Raising a lower bound a few operators at a time: 4 electrons in 4 orbitals of borinic acid with its B–O bond stretched to 2.75 Å

Borinic acid (BH₃O, SMILES BO), with its B–O bond stretched from 1.33 to 2.75 Å. We keep 4 electrons in 4 localized RHF/6-31G orbitals, and freeze the other 12. Filled in the mean field: 1 = p(O), 2 = σ(B–O). Empty: 3 = p(B), 4 = σ*(B–O).

Let a_p and b_p remove an up and a down electron from orbital p, and E_pq = a_p†a_q + b_p†b_q. Then H = Σ h_pq E_pq + ½ Σ (pq|rs) (E_pq E_rs − δ_qr E_ps) is defined by these rounded integrals, with h_pq = h_qp and (pq|rs) = (qp|rs) = (rs|pq). Any others are set to zero. That can drop small repulsion integrals. With that and the rounding, this H is only a model of the active space. Energies are in millihartree.
h11 = −2230, h22 = −2006, h33 = −827, h44 = −1279, h13 = 72, h24 = 513
(11|11) = 757, (11|22) = 555, (11|33) = 186, (11|44) = 351, (22|22) = 550, (22|33) = 252, (22|44) = 398, (33|33) = 480, (33|44) = 383, (44|44) = 445
(12|12) = 32, (13|13) = 3, (14|14) = 11, (23|23) = 8, (24|24) = 143, (34|34) = 24
(11|13) = −35, (11|24) = −197, (22|13) = −18, (22|24) = −135, (33|13) = 12, (33|24) = 94, (44|24) = 20
(12|14) = −18, (12|34) = 4, (13|24) = 17, (14|23) = 2, (23|34) = 14

E₀ is the lowest energy of this finite-basis H for 4 electrons with total spin 0. ⟨H⟩ is linear in the moments γ_pq = ⟨E_pq⟩ and Γ(pq|rs) = ⟨E_pq E_rs⟩ − δ_qr γ_ps, the spin-free one- and two-electron reduced density matrices (RDMs). As H is real, we can take the state to be real, with γ_pq = γ_qp and Γ(pq|rs) = Γ(rs|pq) = Γ(qp|sr). Minimizing ⟨H⟩ over all values of the moments that meet a chosen set of necessary conditions is a semidefinite program, and gives a lower bound (the variational 2-RDM method, or bootstrap).

Our operators are the excitations E_pq, the triplet excitations M_pq = √6 b_p†a_q, the singlet pairs S_pq = b_q a_p + b_p a_q, the triplet pairs T_pq = √6 a_q a_p, the hole pairs S† and T†, and c_p = √2 a_p and c†. The square roots only clear fractions. Averaging a state over all directions of its spin leaves γ and Γ unchanged, so we always do so, for trial states too. Then γ and Γ determine the averages of our operators' products. Normal ordering gives
⟨E_pq†E_rs⟩ = δ_pr γ_qs + Γ(qp|rs)
⟨M_pq†M_rs⟩ = 3δ_pr γ_qs − Γ(qp|rs) − 2Γ(qs|rp)
⟨S_pq†S_rs⟩ = Γ(pr|qs) + Γ(ps|qr)
⟨T_pq†T_rs⟩ = Γ(pr|qs) − Γ(ps|qr)
For holes, add 2δ_pq w_rs + 2δ_rs w_pq − δ_ps w_rq − δ_rq w_ps to each Γ(pq|rs), where w = δ − γ.

The N-representability conditions that we impose are:
- Sum rules, two for the number of electrons and one for the total spin: R = Σ γ_pp − 4, R_pq = Σ_r Γ(pq|rr) − 3γ_pq and V_pq = Σ_r Γ(pr|rq) are zero.
- Box bounds: 0 ≤ γ_pp ≤ 2, 0 ≤ Γ(pp|qq) ≤ 4, and any other γ is within ±1 and Γ within ±2.
- ⟨A†A⟩ ≥ 0 for each single operator A above.
- The square O†O has ⟨O†O⟩ ≥ 0 for every real combination O of the operators in a chosen basis, so that their moment matrix ⟨A†B⟩ is positive semidefinite. It has a block for each type of operator, and the constant 1 counts as type E. Complete blocks give the P (S, T), Q (S†, T†) and G (E, M) conditions.

This H is small enough to diagonalize, so we do that first. To make a trial state, we take the main kets of the exact lowest state, and optimize and round their amplitudes. This trial state, which we don't normalize, gives an upper bound. In its kets, pq creates the singlet pair a_p†b_q† + a_q†b_p†, and pp creates a_p†b_p†.
ψ = 50|11 22⟩ − 15|11 44⟩ + 6|11 24⟩ − |13 24⟩ + |13 44⟩
Its energy is U ≈ −5051.565, and its correlation energy, counted from its first ket, is 43. The orbitals hold 2.00, 1.81, 0.00 and 0.19 electrons. By the gap we mean U minus the lower bound, and by a gain or loss a rise or fall of the lower bound. We also solve with complete blocks beforehand, and use that bound and E₀ to judge our progress and decide when to stop.

We start with the operators that act on a single orbital:
Complete blocks: c, c†
Block E: 1, E11, E22, E33, E44
Block M: M11, M22, M33, M44
Block S: S11, S22, S33, S44
Block S†: S11†, S22†, S33†, S44†
The bound is then −7607.

At each step we look for single operators or small groups that would rule out the current minimizer, and shortlist them, mainly by cheap estimates that use ψ. We try each candidate by solving again, and keep the one that raises the bound most per operator. Those that we show or work through are picked afterwards: the winner, and a sample that favours large gains and violations. Choices are made before rounding, and ties or very near ties are broken arbitrarily. Gains, losses and computed bounds follow from the rounded gaps, so a very small gain or loss shows as zero. Moments, matrix entries, weights and other diagnostics are each rounded from unrounded values, so they can disagree in the last digits, or show as zero when small. Numbers are computed in floating point unless they are called proved. Proved bounds are rounded outwards, and the windows between them come from the printed numbers, as do percentages. By the minimizer we mean the optimal moments, taken near their analytic centre if they aren't unique.

The dual solution is a certificate: it writes ⟨H⟩ as the bound plus nonnegative terms, such as weighted squares. A term's slack is its value in ψ, so the slacks add up to the gap and show where the bound, or ψ, falls short. In a tight certificate, an operator's square can therefore have a large weight only if the operator nearly annihilates ψ. A certificate's split into squares isn't unique, so squares that we quote in different places can come from different splits.

Step 1. The gap is 2555. We try 22 candidates.
Terms with most slack, taking at most one from each block: 486(2 + Γ(24|33)) has 971; 310(2 + Γ(24|44)) has 600.
The off-diagonal moments that lower the minimizer's energy most, relative to ψ, are γ24 = −0.69 (0.15 in ψ; coefficient 1026 in ⟨H⟩, counting every term with this moment), Γ(11|24) = 2 (0.30 in ψ; coefficient −394 in ⟨H⟩) and Γ(24|33) = −2 (0.00 in ψ; coefficient 188 in ⟨H⟩).
As a check, we then solve for each operator not yet in block E, with these gains: E12 → 0; E13 → 262; E14 → 0; E21 → 0; E23 → 0; E24 → 1550; E31 → 207; E32 → 0; E34 → 0; E41 → 0; E42 → 1361; E43 → 0.
And for each not yet in block M: M12 → 0; M13 → 191; M14 → 0; M21 → 0; M23 → 0; M24 → 815; M31 → 127; M32 → 0; M34 → 0; M41 → 0; M42 → 408; M43 → 0.
And for each not yet in block S: S12 → 0; S13 → 181; S14 → 0; S23 → 0; S24 → 820; S34 → 0.
And for each not yet in block S†: S12† → 0; S13† → 162; S14† → 0; S23† → 0; S24† → 416; S34† → 0.
The best of these is also the best of our candidates. We keep E24, which moves an electron from σ*(B–O) to σ(B–O).

Step 2. The gap is 1005. We try 22 candidates, and show 10.
Terms with most slack: 64(2 − Γ(12|41)) has 138; 60(2 + Γ(13|33)) has 120; the square of S44† + 0.62 S22† + 0.08 S33† + … with weight 38 has 91.
(a) The minimizer has Γ(13|42) = −2 (0.02 in ψ; coefficient 34 in ⟨H⟩), Γ(13|44) = −2 (−0.03 in ψ; coefficient 0 in ⟨H⟩), Γ(24|44) = −1.81 (−0.07 in ψ; coefficient 40 in ⟨H⟩), γ33 = 0.29, γ44 = 1.42, Γ(13|31) = 0.26, Γ(24|42) = 0.01 and Γ(44|44) = 1.41. For O = E13 + 0.8 E24 + 0.7 E44,
⟨O†O⟩ = [γ33 + Γ(13|31)] + 0.64[γ44 + Γ(24|42)] + 0.49[γ44 + Γ(44|44)] + 1.6Γ(13|42) + 1.4Γ(13|44) + 1.12Γ(24|44) = 0.55 + 0.92 + 1.39 − 3.20 − 2.80 − 2.03 = −5.17, against 0.23 in ψ.
Adding E13 would constrain Γ(13|33), Γ(13|44), Γ(13|42) and Γ(11|13), whose box-bound terms have slack 120 + 71 + 69 + 69 = 329. It gains 293.
(b) The minimizer has Γ(11|13) = 2 (−0.02 in ψ; coefficient −70 in ⟨H⟩), γ13 = −0.71 (−0.02 in ψ; coefficient 144 in ⟨H⟩), γ11 = 1.71, Γ(11|11) = 1.44 and Γ(11|33) = 0.26. For O = S11† − S13†,
⟨O†O⟩ = [4 − 4γ11 + 2Γ(11|11)] + [2 − γ11 − γ33 + Γ(11|33) + Γ(13|31)] − 2[2Γ(11|13) − 2γ13] = 0.04 + 0.52 − 10.84 = −10.28, against less than 0.1 in ψ.
Adding S13† would constrain Γ(13|33) and Γ(11|13), whose box-bound terms have slack 120 + 69 = 189. It gains 127.
(c) The minimizer has γ24 = −0.91 (0.15 in ψ; coefficient 1026 in ⟨H⟩), γ22 = 0.58 and Γ(24|24) = −0.89. For O = E42 + 0.8 E44 + 0.7 E24,
⟨O†O⟩ = [γ22 + Γ(24|42)] + 0.64[γ44 + Γ(44|44)] + 0.49[γ44 + Γ(24|42)] + 1.6[γ24 + Γ(24|44)] + 1.4Γ(24|24) + 1.12Γ(24|44) = 0.59 + 1.81 + 0.70 − 4.35 − 1.25 − 2.03 = −4.53, against 1.5 in ψ.
Adding E42 gains 279.
Gains from other candidates: E13, E31 and E42 → 681; E31 → 275; M13 → 202; M24 → 178; S13 → 163; S13 and S24 → 426; S24† → 285.
We keep E13, which moves an electron from p(B) to p(O). Since E13 puts an electron into the nearly full p(O), it nearly annihilates ψ, and its square averages to only 0.0043 there. The new certificate has E13 in the square of E11 − 0.65 E13 − 0.36 E24 − 3.12 + …, with weight 73, and its cross terms with E13 supply all of the coefficient 34 of Γ(13|42) in ⟨H⟩.

Step 3. The gap is 712. We try 22 candidates, and show 8.
(a) The minimizer has Γ(23|43) = −2 (0.00 in ψ; coefficient 28 in ⟨H⟩), Γ(22|44) = 0.17, Γ(24|42) = 0.17 and Γ(33|33) = 0.02. For O = S24 + S33,
⟨O†O⟩ = [Γ(22|44) + Γ(24|42)] + 2Γ(33|33) + 4Γ(23|43) = 0.34 + 0.04 − 8.00 = −7.62, against 0.05 in ψ.
Adding S24 would constrain Γ(12|14) and Γ(23|43), whose box-bound terms have slack 72 + 56 = 128. It gains 267.
(b) The minimizer has Γ(13|24) = −2 (−0.06 in ψ; coefficient 34 in ⟨H⟩) and Γ(24|44) = −1.67 (−0.07 in ψ; coefficient 40 in ⟨H⟩). For A = E42, B = E13 and C = E44,
⟨A†A⟩ = γ22 + Γ(24|42) = 0.91
⟨A†B⟩ = Γ(13|24) = −2, ⟨B†B⟩ = γ33 + Γ(13|31) = 1.21
⟨A†C⟩ = γ24 + Γ(24|44) = −2.64, ⟨B†C⟩ = Γ(13|44) = −1.45, ⟨C†C⟩ = γ44 + Γ(44|44) = 2.35
So O = A + 0.8B + 0.8C has ⟨O†O⟩ = −6.1, against 2.1 in ψ.
Adding E42 would constrain Γ(13|24), whose box-bound term has slack 66. It gains 381.
Gains from other candidates: E12, E21 and E43 → 32; E31 → 110; M24 → 181; S13 → 29; S13† → 30; S24† → 298.
We keep E42, which moves an electron from σ(B–O) to σ*(B–O).

In tables, O combines the new operators, and perhaps some already in the basis, so that its square has a negative average at the minimizer.

Step 4. The gap is 331. We try 22 candidates, and show 9.
Slack in each block or other part of the certificate, leaving out any that rounds to zero: box bounds 311, E 19, S† 1.
Terms with most slack: 43(2 − Γ(12|41)) has 93; 36(2 − Γ(12|14)) has 72.
Off the diagonal, the energy is lowered most by γ24 = 0.00 (0.15 in ψ; coefficient 1026 in ⟨H⟩), Γ(12|41) = 2 (−0.15 in ψ; coefficient −36 in ⟨H⟩) and Γ(12|14) = 2 (0.00 in ψ; coefficient −36 in ⟨H⟩).
The minimizer has Γ(12|41) = 2 (−0.15 in ψ; coefficient −36 in ⟨H⟩), γ11 = 1.89, γ22 = 1.75, Γ(11|11) = 1.77, Γ(11|24) = 0.14, Γ(22|44) = 0.18 and Γ(24|42) = 0.18. For O = M11 + 0.6 M42,
⟨O†O⟩ = [3γ11 − 3Γ(11|11)] + 0.36[3γ22 − 2Γ(22|44) − Γ(24|42)] − 1.2[Γ(11|24) + 2Γ(12|41)] = 0.36 + 1.70 − 4.97 = −2.91, against 1.9 in ψ.
Adding M42 would constrain Γ(12|41) and Γ(23|34), whose box-bound terms have slack 93 + 42 = 135. It gains 54.
Other candidates:
add | O | ⟨O†O⟩ | in ψ | gain
E12, E14 | E12 − E14 | −3.9 | <0.01 | 103
E12, E34 | E12 + E34 | −3.9 | 0.17 | 15
E12, E43 | E12 + E43 | −4.0 | <0.01 | 16
M24 | M11 + M24 | −7.7 | 0.49 | 114
S24 | S24 + S33 | −7.6 | 0.05 | 117
S24† | S11† − S24† | −7.6 | 0.05 | 121
T14, T23 | T23 + 0.9 T14 | −3.5 | 0.40 | 14
T12†, T14† | T12† + T14† | −3.4 | 0.01 | 33
We keep S24†, which puts a singlet pair into σ(B–O) and σ*(B–O).

Step 5. The gap is 210.4. We try 22 candidates, and show 8.
Slack by part: box bounds 184, E 15, S 2, S† 9.
Terms with most slack: 56(2 − Γ(12|41)) has 121.
Off the diagonal, the energy is lowered most by γ24 = 0.00 (0.15 in ψ; coefficient 1026 in ⟨H⟩), Γ(12|41) = 2 (−0.15 in ψ; coefficient −36 in ⟨H⟩) and Γ(23|34) = −2 (0.00 in ψ; coefficient 28 in ⟨H⟩).
The minimizer has Γ(12|41) = 2 (−0.15 in ψ; coefficient −36 in ⟨H⟩). For A = T12† and B = T14†,
⟨A†A⟩ = 6 − 3γ11 − 3γ22 + Γ(11|22) − Γ(12|21) = 0.00
⟨A†B⟩ = −3γ24 + Γ(11|24) − Γ(12|41) = −1.83, ⟨B†B⟩ = 6 − 3γ11 − 3γ44 + Γ(11|44) − Γ(14|41) = 0.58
So O = A + 0.9B has ⟨O†O⟩ = −2.8, against 0.01 in ψ.
Adding T12† and T14† would constrain Γ(12|41), whose box-bound term has slack 121. They gain 38.7.
Other candidates:
add | O | ⟨O†O⟩ | in ψ | gain
E12, E43 | E12 + E43 | −3.6 | <0.01 | 14.4
E23, E43 | E23 + E43 | −3.8 | <0.01 | 109.2
M13 | M13 + 0.4 M11 − 0.4 M22 | −0.33 | 0.014 | 0.6
M24 | M24 − M33 | −7.6 | 0.49 | 116.5
S13, S24 | S13 + S24 | −7.3 | 0.06 | 28.8
S24 | S33 + 0.9 S24 | −1.5 | 0.04 | 11.6
S13† | S13† + S24† | −7.3 | 0.06 | 16.4
We keep M24, which moves an electron from σ*(B–O) to σ(B–O) and flips its spin.

Step 6. The gap is 93.9. We try 22 candidates, and show 9.
Terms with most slack: the square of E11 + 0.58 E22 − 0.55 E24 − 3.06 + … with weight 215 has 18; 8.0(2 + Γ(12|34)) has 16; 8.0(2 + Γ(12|43)) has 16.
The minimizer has Γ(12|43) = −2 (−0.01 in ψ; coefficient 8 in ⟨H⟩), Γ(11|44) = 0.50, Γ(13|42) = 0.50, Γ(14|41) = −0.25, Γ(22|33) = 0.84 and Γ(23|32) = −0.42. For O = S14 + 0.9 S23,
⟨O†O⟩ = [Γ(11|44) + Γ(14|41)] + 0.81[Γ(22|33) + Γ(23|32)] + 1.8[Γ(12|43) + Γ(13|42)] = 0.25 + 0.34 − 2.70 = −2.11, against 0.21 in ψ.
Adding S14 and S23 would constrain Γ(12|43), whose box-bound term has slack 16. They gain 9.0, though neither helps alone.
Other candidates:
add | O | ⟨O†O⟩ | in ψ | gain
E21, E43 | E21 + E43 | −3.3 | 0.17 | 13.3
E31 | E33 + 0.6 E24 + 0.6 E31 | −0.67 | 0.73 | 17.8
M13 | M13 − M24 | −6.7 | 0.49 | 19.0
M14, M23 | M14 − M23 | −12 | <0.1 | 24.0
S13 | S33 + 0.6 S13 | −0.74 | 0.002 | 5.0
S13, S24 | S24 + 0.9 S13 | −6.2 | 0.06 | 30.1
S13† | S24† + 0.9 S13† | −6.2 | 0.06 | 19.9
T14, T23 | T14 + 0.9 T23 | −2.7 | 0.51 | 11.9
We keep S13†, which puts a singlet pair into p(O) and p(B). Since S13† puts an electron into the nearly full p(O), it nearly annihilates ψ, and its square averages to only 0.0043 there. The new certificate has S13† in the square of S11† − 0.34 S13† − 0.25 S24† + …, with weight 24, and its cross terms with S13† supply all of the coefficient 4 of Γ(14|32) in ⟨H⟩.

Step 7. The gap is 74.0. We try 22 candidates, and show 11.
(a) The minimizer has Γ(12|43) = −2 (−0.01 in ψ; coefficient 8 in ⟨H⟩), γ33 = 0.26, γ44 = 0.24, Γ(11|33) = 0.25, Γ(13|31) = 0.25, Γ(13|42) = 0.27, Γ(22|44) = 0.16 and Γ(24|42) = 0.16. For O = M13 − M24,
⟨O†O⟩ = [3γ33 − 2Γ(11|33) − Γ(13|31)] + [3γ44 − 2Γ(22|44) − Γ(24|42)] + 2[2Γ(12|43) + Γ(13|42)] = 0.03 + 0.24 − 7.46 = −7.19, against 0.49 in ψ.
Adding M13 would constrain Γ(12|43), whose box-bound term has slack 16. It gains 14.5.
(b) The minimizer has Γ(14|23) = −2 (0.03 in ψ; coefficient 4 in ⟨H⟩), γ11 = 1.74 and Γ(13|24) = −0.74. For O = M24 − 0.6 M31,
⟨O†O⟩ = [3γ44 − 2Γ(22|44) − Γ(24|42)] + 0.36[3γ11 − 2Γ(11|33) − Γ(13|31)] + 1.2[Γ(13|24) + 2Γ(14|23)] = 0.24 + 1.61 − 5.69 = −3.84, against 2.6 in ψ.
Adding M31 would constrain Γ(14|23), whose box-bound term has slack 8. It gains 10.1.
Gains from other candidates: E12 and E34 → 14.0; E21 and E34 → 7.0; E31 → 14.3; M13, M31 and M42 → 29.0; S24 → 10.3; S12† and S34† → 10.7; S14† and S23† → 11.6; T13 and T24 → 7.4; T14† and T23† → 11.8.
We keep M13, which moves an electron from p(B) to p(O) and flips its spin.

Step 8. The gap is 59.5. We try 22 candidates, and show 12.
Slack by part: box bounds 16, E 21, M 12, S 2, S† 9.
(a) The minimizer has Γ(12|34) = −2 (0.00 in ψ; coefficient 8 in ⟨H⟩), Γ(14|32) = 1.70 (0.00 in ψ; coefficient 4 in ⟨H⟩), Γ(11|33) = 0.25, Γ(13|31) = 0.25, Γ(22|44) = 0.16 and Γ(24|42) = 0.16. For O = T13 + T24,
⟨O†O⟩ = [Γ(11|33) − Γ(13|31)] + [Γ(22|44) − Γ(24|42)] + 2[Γ(12|34) − Γ(14|32)] = 0.00 + 0.00 − 7.40 = −7.40, against 0 in ψ.
Adding T13 and T24 gains 7.4.
(b) The minimizer has Γ(14|23) = −2 (0.03 in ψ; coefficient 4 in ⟨H⟩), γ11 = 1.73, γ44 = 0.25 and Γ(13|24) = −0.75. For O = M24 − 0.7 M31,
⟨O†O⟩ = [3γ44 − 2Γ(22|44) − Γ(24|42)] + 0.49[3γ11 − 2Γ(11|33) − Γ(13|31)] + 1.4[Γ(13|24) + 2Γ(14|23)] = 0.27 + 2.18 − 6.65 = −4.20, against 3.4 in ψ.
Adding M31 gains 10.3.
(c) The minimizer has Γ(13|24) = −0.75 (−0.06 in ψ; coefficient 34 in ⟨H⟩) and Γ(24|33) = −0.23 (0.00 in ψ; coefficient 188 in ⟨H⟩). For A = E24, B = E33 and C = E31,
⟨A†A⟩ = γ44 + Γ(24|42) = 0.40
⟨A†B⟩ = Γ(24|33) = −0.23, ⟨B†B⟩ = γ33 + Γ(33|33) = 0.28
⟨A†C⟩ = Γ(13|24) = −0.75, ⟨B†C⟩ = γ13 + Γ(13|33) = −0.41, ⟨C†C⟩ = γ11 + Γ(13|31) = 1.99
So O = A + 0.9B + 0.5C has ⟨O†O⟩ = −0.41, against 0.64 in ψ.
Adding E31 gains 14.3.
Gains from other candidates: E14 and E23 → 6.7; E14 and E32 → 7.8; E23 and E41 → 7.9; M14, M23 and M41 → 22.1; M42 → 12.6; S12 and S34 → 10.7; S24 → 10.4; S12† and S34† → 10.7; T13† and T24† → 7.4.
We keep E31, which moves an electron from p(O) to p(B).

Step 9. The gap is 45.2. We try 22 candidates, and show 10.
(a) The minimizer has Γ(12|34) = −2 (0.00 in ψ; coefficient 8 in ⟨H⟩), γ33 = 0.20, γ44 = 0.25, Γ(11|44) = 0.49, Γ(14|32) = 2, Γ(14|41) = −0.25, Γ(22|33) = 0.39 and Γ(23|32) = −0.20. For O = M14 − M23,
⟨O†O⟩ = [3γ44 − 2Γ(11|44) − Γ(14|41)] + [3γ33 − 2Γ(22|33) − Γ(23|32)] + 2[2Γ(12|34) + Γ(14|32)] = 0.02 + 0.02 − 4.00 = −3.96, against 0.01 in ψ.
Adding M14 and M23 gains 7.7, though neither helps alone.
(b) The minimizer has Γ(12|34) = −2 (0.00 in ψ; coefficient 8 in ⟨H⟩) and Γ(14|32) = 2 (0.00 in ψ; coefficient 4 in ⟨H⟩). For A = T13† and B = T24†,
⟨A†A⟩ = 6 − 3γ11 − 3γ33 + Γ(11|33) − Γ(13|31) = 0
⟨A†B⟩ = Γ(12|34) − Γ(14|32) = −4, ⟨B†B⟩ = 6 − 3γ22 − 3γ44 + Γ(22|44) − Γ(24|42) = 0
So O = A + B has ⟨O†O⟩ = −8.0, against 0 in ψ.
Adding T13† and T24† gains 8.0.
(c) The minimizer has Γ(14|23) = −2 (0.03 in ψ; coefficient 4 in ⟨H⟩), γ22 = 1.75, Γ(11|33) = 0.18, Γ(13|24) = −0.39, Γ(13|31) = 0.18, Γ(22|44) = 0.15 and Γ(24|42) = 0.15. For O = M13 − 0.6 M42,
⟨O†O⟩ = [3γ33 − 2Γ(11|33) − Γ(13|31)] + 0.36[3γ22 − 2Γ(22|44) − Γ(24|42)] + 1.2[Γ(13|24) + 2Γ(14|23)] = 0.06 + 1.73 − 5.27 = −3.48, against 1.9 in ψ.
Adding M42 gains 12.5.
Gains from other candidates: E12 and E43 → 7.2; E14 and E23 → 8.0; E14, E23 and E41 → 15.9; E23 and E41 → 7.9; M31 → 7.5; S12 and S34 → 9.3; T13 and T24 → 8.0.
We keep M42, which moves an electron from σ(B–O) to σ*(B–O) and flips its spin. To see why M24 and M42 go together, note that M24|11 44⟩ = −M42|11 22⟩. These kets have amplitudes −15 and 50 in ψ, so they cancel in M24 − 0.3 M42. Its square averages to 0.0043 in ψ, against 0.49 for M24 alone. The new certificate has M42 in the square of M24 − 0.53 M33 − 0.46 M44 − 0.16 M42 + …, with weight 34, and its cross terms with M42 supply 34 of the coefficient 143 of Γ(24|24) in ⟨H⟩.

Step 10. The gap is 32.7. We try 22 candidates, and show 8.
Terms with most slack: the square of S24† − 0.35 S22† + 0.27 S33† − 0.22 S11† + … with weight 27 has 10; the square of E11 + 0.65 E22 − 0.56 E24 − 3.09 + … with weight 217 has 9.
(a) The minimizer has Γ(23|43) = −0.43 (0.00 in ψ; coefficient 28 in ⟨H⟩), Γ(22|44) = 0.15, Γ(24|42) = 0.15 and Γ(33|33) = 0.02. For O = S33 + 0.9 S24,
⟨O†O⟩ = 2Γ(33|33) + 0.81[Γ(22|44) + Γ(24|42)] + 3.6Γ(23|43) = 0.04 + 0.24 − 1.55 = −1.27, against 0.04 in ψ.
Adding S24 gains 10.1.
(b) The minimizer has Γ(12|34) = −2 (0.00 in ψ; coefficient 8 in ⟨H⟩), Γ(14|32) = 2 (0.00 in ψ; coefficient 4 in ⟨H⟩), Γ(11|33) = 0.21 and Γ(13|31) = 0.21. For O = T13 + T24,
⟨O†O⟩ = [Γ(11|33) − Γ(13|31)] + [Γ(22|44) − Γ(24|42)] + 2[Γ(12|34) − Γ(14|32)] = 0.00 + 0.00 − 8.00 = −8.00, against 0 in ψ.
Adding T13 and T24 gains 8.0.
(c) The minimizer has Γ(23|32) = −0.23 (0.00 in ψ; coefficient 8 in ⟨H⟩), γ33 = 0.23, γ44 = 0.26 and Γ(34|43) = 0. For O = E23 + 0.7 E34,
⟨O†O⟩ = [γ33 + Γ(23|32)] + 0.49[γ44 + Γ(34|43)] + 1.4Γ(23|43) = 0.00 + 0.13 − 0.60 = −0.47, against 0.093 in ψ.
Adding E23 and E34 gains 8.2, though neither helps alone.
Gains from other candidates: E14 and E23 → 7.9; E21 and E34 → 6.9; M14 and M23 → 7.8; S12† and S14† → 8.3; T13† and T24† → 8.0.
We keep S24, which takes a singlet pair from σ(B–O) and σ*(B–O). The new certificate has S24 in the square of S33 + 0.31 S24 + 0.27 S44 + 0.08 S22 + …, with weight 22, and its cross terms with S24 supply 27 of the coefficient 28 of Γ(23|43) in ⟨H⟩.

Step 11. The gap is 22.62. We try 19 candidates, and show 10.
Terms with most slack: the square of E11 + 0.78 E22 − 0.57 E24 − 3.33 + … with weight 161 has 8; 4.0(2 + Γ(12|34)) has 8.
(a) The minimizer has Γ(12|34) = −2 (0.00 in ψ; coefficient 8 in ⟨H⟩), Γ(14|32) = 1.72 (0.00 in ψ; coefficient 4 in ⟨H⟩), Γ(11|33) = 0.24, Γ(13|31) = 0.24, Γ(22|44) = 0.12 and Γ(24|42) = 0.12. For O = T13 + T24,
⟨O†O⟩ = [Γ(11|33) − Γ(13|31)] + [Γ(22|44) − Γ(24|42)] + 2[Γ(12|34) − Γ(14|32)] = 0.00 + 0.00 − 7.44 = −7.44, against 0 in ψ.
Adding T13 and T24 gains 7.43.
(b) The minimizer has γ24 = −0.23 (0.15 in ψ; coefficient 1026 in ⟨H⟩), Γ(12|41) = 0.34 (−0.15 in ψ; coefficient −36 in ⟨H⟩), γ22 = 1.74, γ44 = 0.26, Γ(11|22) = 3.00, Γ(11|24) = −0.23, Γ(11|44) = 0.51, Γ(12|21) = −1.50 and Γ(14|41) = −0.26. For O = M14 + 0.5 M12,
⟨O†O⟩ = [3γ44 − 2Γ(11|44) − Γ(14|41)] + 0.25[3γ22 − 2Γ(11|22) − Γ(12|21)] + [3γ24 − 2Γ(11|24) − Γ(12|41)] = 0.02 + 0.18 − 0.57 = −0.37, against 0.003 in ψ.
Adding M12 and M14 gains 10.73, though neither helps alone.
(c) The minimizer has Γ(12|34) = −2 (0.00 in ψ; coefficient 8 in ⟨H⟩) and Γ(14|32) = 1.72 (0.00 in ψ; coefficient 4 in ⟨H⟩). For A = T13† and B = T24†,
⟨A†A⟩ = 6 − 3γ11 − 3γ33 + Γ(11|33) − Γ(13|31) = 0
⟨A†B⟩ = Γ(12|34) − Γ(14|32) = −3.72, ⟨B†B⟩ = 6 − 3γ22 − 3γ44 + Γ(22|44) − Γ(24|42) = 0
So O = A + B has ⟨O†O⟩ = −7.4, against 0 in ψ.
Adding T13† and T24† gains 7.43.
Gains from other candidates: E12 and E43 → 7.00; E32 and E41 → 0.83; M14 and M23 → 8.83; S13 → 0.42; S12† and S14† → 7.79; T12 and T34 → 0.58; T12† and T23† → 0.25.
We keep M12 and M14.

Step 12. The gap is 11.89. We try 22 candidates, and show 7.
Terms with most slack: 4.0(2 + Γ(12|34)) has 8.0; the square of E22 − 0.94 E13 + 0.82 E11 − 3.38 + … with weight 32 has 2.0.
(a) The minimizer has Γ(14|32) = 1.92 (0.00 in ψ; coefficient 4 in ⟨H⟩), γ33 = 0.05, γ44 = 0.19, Γ(14|41) = −0.19 and Γ(23|32) = −0.04. For O = E14 − E23,
⟨O†O⟩ = [γ44 + Γ(14|41)] + [γ33 + Γ(23|32)] − 2Γ(14|32) = 0.00 + 0.01 − 3.84 = −3.83, against less than 0.01 in ψ.
Adding E14 and E23 gains 7.65, though neither helps alone.
(b) The minimizer has Γ(12|34) = −2 (0.00 in ψ; coefficient 8 in ⟨H⟩) and Γ(14|32) = 1.92 (0.00 in ψ; coefficient 4 in ⟨H⟩). For A = T13† and B = T24†,
⟨A†A⟩ = 6 − 3γ11 − 3γ33 + Γ(11|33) − Γ(13|31) = 0.01
⟨A†B⟩ = Γ(12|34) − Γ(14|32) = −3.92, ⟨B†B⟩ = 6 − 3γ22 − 3γ44 + Γ(22|44) − Γ(24|42) = 0.01
So O = A + B has ⟨O†O⟩ = −7.8, against 0 in ψ.
Adding T13† and T24† would constrain Γ(12|34), whose box-bound term has slack 8.0. They gain 7.81.
Gains from other candidates: E12 and E43 → 7.79; E21 and E34 → 7.22; M23 → 8.19; M43 → 6.48; T13 and T24 → 7.81.
We keep M23, which moves an electron from p(B) to σ(B–O) and flips its spin. The new certificate has M23 in the square of M23 − 0.69 M14, with weight 2.9, and its cross terms with M23 supply all of the coefficient 8 of Γ(12|34) in ⟨H⟩.

Steps 13 to 15, showing only what we keep:
step | gap | add | O | ⟨O†O⟩ | in ψ | gain
13 | 3.70 | M41 | M23 − 0.1 M41 | −0.020 | 0.040 | 0.61
14 | 3.09 | M21 | M23 + 0.3 M21 | −0.038 | 0.028 | 1.12
15 | 1.971 | T23, T34 | T34 − 0.5 T23 | −0.038 | 0.0027 | 0.947

With 17 operators added, the bound is −5052.589 and the gap is 1.024. We stop here, because little is left to gain in this way.

If a square averages to −v at the minimizer, forcing it up to zero should raise the bound by about kv²/2, where k is its stiffness. A new operator often gains more than that, since it allows other squares too. One extra solve gives the stiffness of every square: 1/k = gᵀ(∇²Φ)⁻¹g, where g is the gradient of that average with respect to the independent moments, and Φ = −μ Σ log det is the interior-point solver's barrier, summed over the blocks and scalar inequalities, at the central path's point with μ = gap/200. These estimates can be a poor guide, so we leave them out at steps where box bounds account for much of the gap, and out of a step's table, or its set of worked examples, if that has an estimate far above the gap.

To judge what completing one block would gain, we can add up kv²/2 over the negative eigenvectors that it would have at the last minimizer:
block | lowest eigenvalue | Σ kv²/2 | gain
E | −0.019 | 0.002 | 0.132
M | −0.037 | 0.019 | 0.171
S | −0.014 | 0.037 | 0.109
S† | −0.0023 | 0.026 | 0.099
T | −0.016 | 0.12 | 0.192
T† | −0.016 | 0.12 | 0.192
Completing every block, which gives all of P, Q and G, would leave a gap of 0.704. Adding the T1 and T2 conditions as well, ⟨O†O + OO†⟩ ≥ 0 for every cubic O, would leave 0.681.

To see which of the first 14 choices still matter, we take each out of the final basis in turn:
operators | gain when added | loss if removed now
E24 | 1550 | 112.6
E13 | 293 | 38.3
E42 | 381 | 27.85
S24† | 121 | 0.285
M24 | 116.5 | 16.89
S13† | 19.9 | 0.001
M13 | 14.5 | 16.87
E31 | 14.3 | 3.61
M42 | 12.5 | 1.283
S24 | 10.1 | 5.16
M12, M14 | 10.73 | 15.37
M23 | 8.19 | 9.28
M41 | 0.61 | 0.751
M21 | 1.12 | 0.965

A cheaper search takes the candidate with the highest score per operator at each step, without trying the others. Let −v be the lowest eigenvalue that the candidate's block would have at the minimizer, and s the average in ψ of that eigenvector's square. To offset the factors √6, we divide the violations in blocks M, T and T† by 3 before comparing them. From the same start, each score picks up to 13 operators, and stops sooner if it finds no candidate that fits. These are its picks, and the gap after each:
By the violation v: S24 → 1735; S13 → 1537; M24 → 1352; E24 → 421; S13† → 384; E13 → 253.4; S12 and S34 → 237.4; E42 → 65.7; M13 → 50.8; E21 and E34 → 43.8; S24† → 30.6.
By the relative violation v/(v + s): M13 → 2364; M24 → 1523; E24 → 613; S24 → 385; S13 → 366; E13 → 251.3; E42 → 63.4; S24† → 49.2; S13† → 48.5; M42 → 34.7; E31 → 22.20; T13 and T24 → 14.63.
By their product v²/(v + s): S24 → 1735; S13 → 1537; M24 → 1352; E24 → 421; S13† → 384; E13 → 253.4; S12 and S34 → 237.4; E42 → 65.7; M13 → 50.8; E14 and E23 → 44.0; S24† → 30.7.
The search above left 3.70 after 13 operators.

For a proof in whole numbers, we take the conditions that we chose, and leave out operators or split blocks wherever that loses little. We then search for whole numbers near their sum-of-squares certificate for 100⟨H⟩, by lattice reduction and simulated annealing, having found nothing good enough for 20⟨H⟩ or 40⟨H⟩. Each Gram matrix Z below is given by its lower triangle. It is positive semidefinite, since in Gaussian elimination every pivot is positive, and so Σ Z_AB ⟨A†B⟩ ≥ 0.

1: 120690
E11: −38204 12146
E24: 37612 −11944 11840
E22: −26662 8394 −8277 5931
E44: −16791 5255 −5198 3759 2414
E13: 4752 −1564 1300 −1023 −502 1535
E42: 11100 −3529 3476 −2441 −1522 496 1030
E31: 2155 −685 678 −474 −296 86 200 39
Pivots: 120690, 53, 91, 1.2, 2.5, 72, 0.06, 0.01

M23: 8456
M14: −200 6847
M12: 0 4837 3427
M21: 734 153 120 68
M41: −284 −46 −37 −26 10
Pivots: 8456, 6842, 7.6, 0.02, 0.03

M13: 7957
M24: −200 4753
M22: −1050 3483 3848
M44: −683 −222 1113 1283
M33: −817 −994 −651 107 309
M42: 42 −942 −699 34 196 187
Pivots: 7957, 4748, 1193, 11, 4.8, 0.08

S33: 3349
S24: 730 200
S44: 592 170 167
S22: 161 42 42 11
Pivots: 3349, 41, 21, 0.04

S22†: 1880
S11†: 980 1319
S24†: −1460 −726 1142
S44†: 382 206 −295 78
S33†: 39 32 −30 8 1
Pivots: 1880, 808, 6.6, 0.04, 0.005

T34: 6640
T23: −3207 1554
Pivots: 6640, 5.1

Sum rules: −92295 R + 20480 R11 + 230 R13 + 25222 R22 + 10790 R24 + 14034 R33 + 17824 R44 + 2586 V11 − 2732 V13 + 4109 V22 + 6022 V24 + 4097 V33 + 5371 V44
Subtract the averages of all these from 100⟨H⟩. For example, these coefficients of 100⟨H⟩ split as follows:
γ24: 102600 = 77826 (E) + 50124 (M) + 7020 (S†) − 32370 (sum rules)
Γ(11|24): −39400 = −30946 (E) − 19244 (M) + 10790 (sum rules)
Γ(12|21): 3200 = −3495 (M) + 6695 (sum rules)
Γ(12|41): −3600 = −9622 (M) + 6022 (sum rules)
Γ(22|24): −27000 = −21436 (E) − 16704 (M) + 168 (S) − 5840 (S†) + 16812 (sum rules)
Γ(24|24): 14300 = 6952 (E) + 5652 (M) + 168 (S) + 1528 (S†)
Γ(24|42): 14300 = 12870 (E) − 9392 (M) + 200 (S) + 1142 (S†) + 9480 (sum rules)
The remainder is −505266 + 96Γ(33|33) + 16Γ(33|44), which by the box bounds is at least −505266.
So E₀ ≥ −505266/100. The computed bound was −5052.589, so this shorter proof gives up 0.071.

With the trial state, we have proved −5052.660 ≤ E₀ ≤ −5051.564, a window of 1.096, or 2.5% of ψ's correlation energy. Our earlier diagonalization gave E₀ ≈ −5052.246, so the lower bound is off by 0.414 and the upper by 0.682.